Entropy of a four-state model with anisotropic exclusions on the square lattice

Each site of the infinite square lattice is in one of the states a, b, c, d. Neighbours along x may not form the pairs ad, bc or cd, and neighbours along y may not form the pairs aa, bc, bd, cd or dd, in either order. All allowed configurations have weight 1. Bound κ = lim Z^(1/N), where Z sums these weights on a rectangle of N sites with free boundaries. The entropy per site is ln κ.

Bounds are rounded outwards (lower ones down, upper ones up), and the gaps between them come from the printed numbers.

Let λₙ and μₙ be the growth factors of Z per row on an open strip and on a cylinder, with rows of n sites along x. Building Z column by column instead uses a matrix S that is symmetric, because the weights are mirror symmetric. Rayleigh's principle for S, with half of a strip as trial vector, gives κ^(n−m) ≥ λₙ/λₘ for odd m < n, and tr Sⁿ gives κⁿ ≤ μₙ for even n (Calkin–Wilf).

Each growth factor is the top eigenvalue of a transfer matrix T. Rows equivalent under spatial symmetry form one class. Entry (i, j) sums the weights of all rows of class j that can follow one of class i. Rows that are forbidden, or that nothing can follow, are left out.

Strip of 1, on a, b, c, d: T = [0 1 1 1; 1 1 0 0; 1 0 1 0; 1 0 0 0] has the characteristic factor x³ − x² − 3x + 1, so λ₁ ≈ 2.1701.
Strip of 2, on aa, ab, ac, bb, bd, cc, dd: T = [0 0 0 1 2 1 1; 0 1 1 1 1 0 0; 0 1 1 0 0 1 0; 1 2 0 1 0 0 0; 1 1 0 0 0 0 0; 1 0 2 0 0 1 0; 1 0 0 0 0 0 0] maps (50, 49, 39, 58, 28, 50, 14) to (178, 174, 138, 206, 99, 178, 50), so 99/28 ≤ λ₂ ≤ 50/14. Numerically, λ₂ ≈ 3.5504. Closing it changes nothing, so μ₂ = λ₂.
Strip of 3, on aaa, aab, aac, aba, abb, abd, aca, acc, bab, bac, bbb, bbd, bdb, bdd, cac, ccc, dbd, ddd: T = [0 0 0 0 0 0 0 0 0 0 1 2 1 2 0 1 1 1; 0 0 0 0 1 1 0 1 0 0 1 1 1 1 0 0 0 0; 0 0 0 0 1 1 0 1 0 0 0 0 0 0 0 1 0 0; 0 0 0 0 0 0 0 0 1 2 1 2 0 0 1 0 1 0; 0 1 1 0 1 1 0 0 1 1 1 1 0 0 0 0 0 0; 0 1 1 0 1 1 0 0 0 0 0 0 0 0 0 0 0 0; 0 0 0 0 0 0 0 0 1 2 0 0 0 0 1 1 0 0; 0 1 1 0 0 0 0 1 0 1 0 0 0 0 1 1 0 0; 0 0 0 1 2 0 1 0 0 0 1 0 1 0 0 0 0 0; 0 0 0 1 1 0 1 1 0 0 0 0 0 0 0 0 0 0; 1 2 0 1 2 0 0 0 1 0 1 0 0 0 0 0 0 0; 1 1 0 1 1 0 0 0 0 0 0 0 0 0 0 0 0 0; 1 2 0 0 0 0 0 0 1 0 0 0 0 0 0 0 0 0; 1 1 0 0 0 0 0 0 0 0 0 0 0 0 0 0 0 0; 0 0 0 1 0 0 1 2 0 0 0 0 0 0 0 1 0 0; 1 0 2 0 0 0 1 2 0 0 0 0 0 0 1 1 0 0; 1 0 0 1 0 0 0 0 0 0 0 0 0 0 0 0 0 0; 1 0 0 0 0 0 0 0 0 0 0 0 0 0 0 0 0 0] maps (17, 17, 11, 18, 21, 10, 12, 14, 18, 11, 26, 12, 12, 6, 13, 18, 6, 3) to (101, 101, 63, 109, 126, 59, 71, 84, 110, 65, 155, 73, 69, 34, 76, 110, 35, 17), so 34/6 ≤ λ₃ ≤ 110/18. Numerically, λ₃ ≈ 5.9684.
Cylinder of 3, on aaa, aab, aac, abb, acc, bbb, bbd, bdd, ccc, ddd: T = [0 0 0 0 0 1 3 3 1 1; 0 0 0 1 1 1 2 1 0 0; 0 0 0 1 1 0 0 0 1 0; 0 1 1 2 0 1 1 0 0 0; 0 1 1 0 2 0 0 0 1 0; 1 3 0 3 0 1 0 0 0 0; 1 2 0 1 0 0 0 0 0 0; 1 1 0 0 0 0 0 0 0 0; 1 0 3 0 3 0 0 0 1 0; 1 0 0 0 0 0 0 0 0 0] maps (39, 33, 18, 37, 25, 55, 26, 13, 37, 7) to (216, 182, 99, 206, 138, 304, 142, 72, 205, 39), so 142/26 ≤ μ₃ ≤ 39/7. Numerically, μ₃ ≈ 5.5272.
Cylinder of 4, on aaaa, aaab, aaac, aabb, aacc, abab, abac, abbb, abdb, acac, accc, bbbb, bbbd, bbdd, bdbd, bddd, cccc, dddd: T = [0 0 0 0 0 0 0 0 0 0 0 1 4 4 2 4 1 1; 0 0 0 0 0 0 0 1 1 0 1 1 3 2 1 1 0 0; 0 0 0 0 0 0 0 1 1 0 1 0 0 0 0 0 1 0; 0 0 0 1 1 0 0 2 2 0 0 1 2 1 0 0 0 0; 0 0 0 1 1 0 0 0 0 0 2 0 0 0 0 0 1 0; 0 0 0 0 0 1 2 2 0 1 0 1 2 0 1 0 0 0; 0 0 0 0 0 1 2 1 0 1 1 0 0 0 0 0 0 0; 0 1 1 2 0 1 1 3 1 0 0 1 1 0 0 0 0 0; 0 1 1 2 0 0 0 1 1 0 0 0 0 0 0 0 0 0; 0 0 0 0 0 1 2 0 0 1 2 0 0 0 0 0 1 0; 0 1 1 0 2 0 1 0 0 1 3 0 0 0 0 0 1 0; 1 4 0 4 0 2 0 4 0 0 0 1 0 0 0 0 0 0; 1 3 0 2 0 1 0 1 0 0 0 0 0 0 0 0 0 0; 1 2 0 1 0 0 0 0 0 0 0 0 0 0 0 0 0 0; 1 2 0 0 0 1 0 0 0 0 0 0 0 0 0 0 0 0; 1 1 0 0 0 0 0 0 0 0 0 0 0 0 0 0 0 0; 1 0 4 0 4 0 0 0 0 2 4 0 0 0 0 0 1 0; 1 0 0 0 0 0 0 0 0 0 0 0 0 0 0 0 0 0] maps (64, 55, 22, 59, 23, 59, 28, 77, 33, 30, 38, 115, 52, 25, 25, 13, 55, 7) to (587, 507, 203, 546, 213, 543, 260, 713, 305, 276, 350, 1061, 483, 233, 233, 119, 511, 64), so 64/7 ≤ μ₄ ≤ 233/25. Numerically, μ₄ ≈ 9.2449.

Each eigenvalue lies between a Rayleigh quotient and the largest ratio (Tv)ᵢ/vᵢ of a positive vector (Collatz–Wielandt), and what follows uses those enclosures unrounded, or the exact values. The table takes the best m, and gives the least gap so far in ln κ over the entropy, Δ ≈ 0.547 per site. The time at n = 5 includes finding μ₅.
n | m | κ ≥ | κ ≤ | gap/Δ | time
2 | 1 | 1.6360 | 1.8843 | 26% | <0.01 s
3 | 1 | 1.6583 | – | 23% | <0.01 s
4 | 3 | 1.6968 | 1.7438 | 5.0% | <0.01 s
5 | 3 | 1.7028 | – | 4.3% | 0.02 s
6 | 5 | 1.7171 | 1.7304 | 1.4% | 0.07 s
7 | 5 | 1.7197 | – | 1.1% | 0.07 s
8 | 7 | 1.72518 | 1.72872 | 0.37% | 2 s
9 | 7 | 1.7259 | – | 0.30% | 2 s

The trial vector may also weight the states a, b, c, d along each side of the strip: (3, 3, 1, 2) lifts √(λ₃/λ₁) from 1.6583 to 1.7271, and (2, 2, 1, 2) lifts √(λ₅/λ₃) from 1.70283 to 1.72784. Strips and cylinders with rows along y give 1.724 ≤ κ ≤ 1.745 up to n = 6.

Altogether 1.72784 ≤ κ ≤ 1.72872, so 0.54687 ≤ ln κ ≤ 0.54739. With activities exp(∓0.1) for state a, μ₈ gives κ ≤ 1.67512 and κ ≤ 1.78590. By convexity, with κ ≥ 1.72784, its share ρ of the sites obeys 0.309 ≤ ρ ≤ 0.331.